Bounds on the spread of a π₁ hole in CH₂CHCHCHCHO

C₅H₆O is the planar all-trans zigzag CH₂–CH–CH–CH–CH–O, numbered 1 to 6 in that order. Its chain bonds lie in the yz plane at ±30° to +y, with the even atoms towards +z, and all its angles are 120°. It has C1–C2 = 1.35, C2–C3 = 1.46, C3–C4 = 1.36, C4–C5 = 1.47, C5–O6 = 1.22 and C–H = 1.09 Å. Ĥ is the Coulomb Hamiltonian of 6 π electrons (38 more are frozen) in 6 orbitals: π₁² π₂² π₃² of Hartree–Fock (RHF) in cc-pVDZ, and the 3 virtual π combinations closest to the STO-3G space. Its rounded integrals define a finite-basis problem, not the continuum one. Energies are in eV, with totals counted from E(RHF) = −267.669 Eh. The Fock levels are π₁ −14.46 (46% on O6), π₂ −12.33 (32% on C2), π₃ −9.13, π₄ 3.94 (26% on C3), π₅ 7.79 (30% on C5) and π₆ 10.51. Percentages are uncertified weights of orbitals on atoms and, below, of vectors in excitations i → a of the RHF determinant (only the largest are listed).

ψ is the lowest of 175 ¹A′ states (in Cs). An electron is suddenly removed from π₁. Bound the probability F(t) that the ion is left less than t above ψ, from k Lanczos steps on the normalized hole state. Their diagonal and off-diagonal elements a_k and b_k are fixed by its first 2k energy moments (ψ comes from an untimed, verified diagonalization). Bounds are rounded outwards. Widths are taken from the printed bounds; other table entries, intermediate steps and diagnostics use unrounded values.

The π₁ spin orbital has occupation 0.9709, and its hole spreads over 210 ²A″ states with mean a₁ = 15.368, against Koopmans' 14.46. The variance, b₁² = 3.434², is 39% π₁ π₃ → π₄, 9.5% π₁ π₂ → π₄ and 6.7% π₂ π₃ → π₄. By Cantelli, F(11) ≤ 3.434²/(3.434² + 4.368²) < 0.383 and F(23) ≥ 7.632²/(3.434² + 7.632²) ≈ 0.831.

With a₂ = 22.963 and b₂ = 5.836, the orthonormal polynomials at t = 17 are p₁ = 1.632/3.434 = 0.4752 and p₂ = (−5.963×0.4752 − 3.434)/5.836 = −1.0740. So a line at 17 can hold at most 1/(1 + 0.4752² + 1.0740²) ≈ 0.421. It does so when the Lanczos matrix is extended to 3×3 with the diagonal element 17 − 5.836×0.4752/(−1.0740) ≈ 19.6, which gives the rounded weights 0.5321 at 12.9, 0.4202 at 17 and 0.0477 at 28. By the Chebyshev–Markov–Stieltjes inequalities, its weight below t, without and with that line, encloses the true one: F(17) is in [0.531, 0.953]. No gap is needed.

The chain goes on with (a, b) = (26.0, 8.4), (35.6, 7.9), …, and 32 steps take 1 ms. The table bounds F(t), and its last row the most that any cell of a fine partition of the energy axis can hold:
t | k = 1 | k = 2 | k = 4 | k = 8 | k = 16 | k = 32
11 | [0, 0.383] | [0, 0.150] | [0, 0.019] | [0, 0.002] | [0, 0.001] | [0, 0.001]
13 | [0, 0.678] | [0, 0.550] | [0, 0.421] | [0, 0.244] | [0, 0.091] | [0.002, 0.003]
14 | [0, 0.864] | [0, 0.863] | [0.164, 0.755] | [0.450, 0.690] | [0.592, 0.663] | [0.648, 0.649]
15 | [0, 0.989] | [0.099, 0.929] | [0.475, 0.792] | [0.595, 0.714] | [0.639, 0.672] | [0.648, 0.655]
16 | [0.032, 1] | [0.349, 0.943] | [0.579, 0.839] | [0.628, 0.758] | [0.648, 0.699] | [0.660, 0.661]
17 | [0.184, 1] | [0.531, 0.953] | [0.628, 0.900] | [0.646, 0.851] | [0.654, 0.815] | [0.660, 0.789]
19 | [0.527, 1] | [0.710, 0.972] | [0.733, 0.963] | [0.802, 0.953] | [0.837, 0.948] | [0.900, 0.930]
23 | [0.831, 1] | [0.839, 1] | [0.914, 0.979] | [0.934, 0.965] | [0.945, 0.956] | [0.950, 0.953]
any one line | ≤ 1 | ≤ 0.91 | ≤ 0.72 | ≤ 0.67 | ≤ 0.66 | ≤ 0.65

Diagonalization (uncertified) finds the main lines 0.65 at 13.35 (64% π₁ hole), 0.12 at 16.97 (28% π₃² → π₅), 0.026 at 17.55 (19% π₁ π₃ → π₄) and 0.12 at 18.35 (23% π₂ π₃ → π₄). The widest interval left, at t = 17, is 0.03 eV from the line at 16.97. By k = 32, at least 35% of the π₁ hole is provably outside its strongest line.

For each hole, the same bounds on F at a window's two ends bound the weight in it:
hole | occupation | a₁ | b₁ | k | heaviest Ritz line | window | weight in it
π₁ | 0.971 | 15.37 | 3.43 | 32 | 0.646 at 13.35 | 11 to 15 | [0.647, 0.655]
π₂ | 0.969 | 12.85 | 2.71 | 32 | 0.823 at 11.93 | 10 to 14 | [0.841, 0.842]
π₃ | 0.952 | 9.88 | 2.72 | 32 | 0.952 at 9.32 | 7 to 11 | [0.952, 0.953]